Barta bounds for the 6hφ level of NH⁷⁺ at R = 4

An electron in ℝ³ has H = −½Δ − 7/r_A − 1/r_B in atomic units, with A and B fixed 4 apart. With ξ = (r_A+r_B)/4 and η = (r_B−r_A)/4, 6hφ is ρ³e^(3iφ)f(ξ)g(η), in cylindrical ρ and φ, where f has no node and g has 2 nodes. We enclose its energy E without any integral.

Bounds are rounded outwards (lower ones down, upper ones up). Gaps come from the printed bounds.

For E = −(1/8)p², 2r_Ar_B(H−E) acts on fg as the sum of
X = −(ξ²−1)∂² − 8ξ∂ + p²(ξ²−1) − 32ξ and Y = −(1−η²)∂² + 8η∂ + p²(1−η²) − 24η.
X's lowest eigenvalue α and Y's third β grow with p and cancel at 6hφ, so α + β ≥ 0 at some p proves E ≥ −(1/8)p². Barta's inequality, applied between the nodes, keeps them within the ranges of Xf/f and Yg/g for trial functions with the right numbers of nodes. These ratios have poles unless Xf and Yg vanish at the nodes.

From below, take p = 2.655, t = (ξ−1)/(ξ+1) in [0,1), and f = (ξ+1)^(2.027) e^(−2.655ξ)h(t). Then Xf/f has the term (5.31×6.027 − 32)ξ ≥ 0.00337, and the rest is −18.8714 − 10.1897t − [t(1−t)²h″ + (4 − 8.566t − 6.054t²)h′]/h. Put h = exp(∫v dt) with v = 0.766. That makes the rest
−21.9354 − 4.2149t + 5.8109t² − 0.5868t³,
whose turning and end values are −21.9354 at t = 0, −22.7303 at 0.39 and −20.9262 at 1. Adding the ξ term's 0.00337, α ≥ −22.727.
Put g = (η−0.059)(η−0.614)exp(∫v dη) with v = ℓ + (η−0.059)(η−0.614)(−0.057 + 0.015η), where ℓ ≈ 2.0278 + 0.1834η has the least degree that makes Yg vanish at 0.059 and 0.614. Then Yg/g = 7.0490 − 24η − 7.0490η² − (1−η²)(4.3259 + 0.7663η − 0.1774η² + 0.0309η³ + 0.0112η⁴ − 0.0020η⁵ + 0.0002η⁶) + 8η(2.0257 + 0.2223η − 0.0671η² + 0.015η³) − (−20.0588 − 8.6062η − 0.7501η² + 0.2482η³ − 0.06η⁴), the last bracket coming from differentiating the factor (η−0.059)(η−0.614). That is
22.7819 + 0.0459η − 0.0175η² − 0.0496η³ − 0.0086η⁴ + 0.0330η⁵ + 0.0109η⁶ − 0.0020η⁷ + 0.0002η⁸,
whose turning and end values are 22.7398 at η = −1, 22.7950 at 0.49, 22.7915 at 0.86 and 22.7942 at 1. So β ≥ 22.739, α + β ≥ 0.012, and E ≥ −(1/8)(2.655)² ≥ −0.8812. Here and below, coefficients are shown rounded, but each step and value uses the exact ones.

From above, take p = 2.57, and f = (ξ+1)^(2.22) e^(−2.57ξ)h(t). Then Xf/f has the term (5.14×6.22 − 32)ξ ≤ −0.0292, and the rest is −20.291 − 11.588t − [t(1−t)²h″ + (4 − 7.84t − 6.44t²)h′]/h. Put h = exp(∫v dt) with v = 0.81. That makes the rest
−23.531 − 5.894t + 6.529t² − 0.656t³,
whose turning and end values are −23.531 at t = 0, −24.929 at 0.49 and −23.552 at 1. Adding the ξ term's −0.0292, α ≤ −23.56.
Put g = (η−0.06)(η−0.61)exp(∫v dη) with v = ℓ + (η−0.06)(η−0.61)(−0.05 + 0.01η), where ℓ ≈ 2.058 + 0.016η has the least degree that makes Yg vanish at 0.06 and 0.61. Then Yg/g = 6.605 − 24η − 6.605η² − (1−η²)(4.278 + 0.091η − 0.201η² + 0.035η³ + 0.004η⁴ − 0.001η⁵ + 0.0001η⁶) + 8η(2.056 + 0.050η − 0.057η² + 0.01η³) − (−20.639 − 8.467η − 0.091η² + 0.213η³ − 0.04η⁴)
= 22.966 + 0.826η − 1.638η² − 0.611η³ − 0.085η⁴ + 0.037η⁵ + 0.004η⁶ − 0.001η⁷ + 0.0001η⁸,
whose turning and end values are 20.998 at η = −1, 23.062 at 0.22 and 21.498 at 1. So β ≤ 23.07, α + β ≤ −0.49, and E ≤ −(1/8)(2.57)² ≤ −0.825.

At p = 2.655, α's floor −22.727 becomes −29.06 without the coefficient 0.766. At p = 2.655, β's floor 22.739 becomes 19.10 with the node 0.059 at 0.009, 9.75 with the node 0.059 at 0.109, 4.97 with the node 0.614 at 0.564, 15.57 with the node 0.614 at 0.664, 21.96 without the coefficient −0.057 and 22.53 without the coefficient 0.015. Without (ξ+1)^(2.027), Xf/f would fall like −10.76ξ and give no bound.

Tuning p, the nodes and the polynomials in the two exponents, of the listed degrees in t and η, gives these bounds on E. It starts from a fit to the finite-difference results below. The slack is how far the floors lie under α and β at the true p.
degrees | lower | upper | gap/(−E) | slack under α, β | time
0, 2 | −1.02 | −0.76 | 30% | 6, 0.3 | 70 ms
0, 3 | −1.01 | −0.76 | 28% | 6, 0.03 | 80 ms
1, 4 | −0.880 | −0.852 | 3.2% | 0.05, 0.001 | 90 ms
1, 5 | −0.880 | −0.852 | 3.2% | 0.05, 2×10⁻⁵ | 0.1 s
2, 6 | −0.87899 | −0.87836 | 0.072% | 0.01, 2×10⁻⁵ | 0.1 s
3, 8 | −0.878681 | −0.878595 | 0.0098% | 0.0003, <10⁻⁶ | 0.1 s
4, 10 | −0.8786756 | −0.8786717 | 0.00044% | 9×10⁻⁵, <10⁻⁶ | 0.2 s

Finite differences, uncertified, give E ≈ −0.878673 and α = −β ≈ −22.76, with g vanishing at η ≈ 0.059 and 0.614.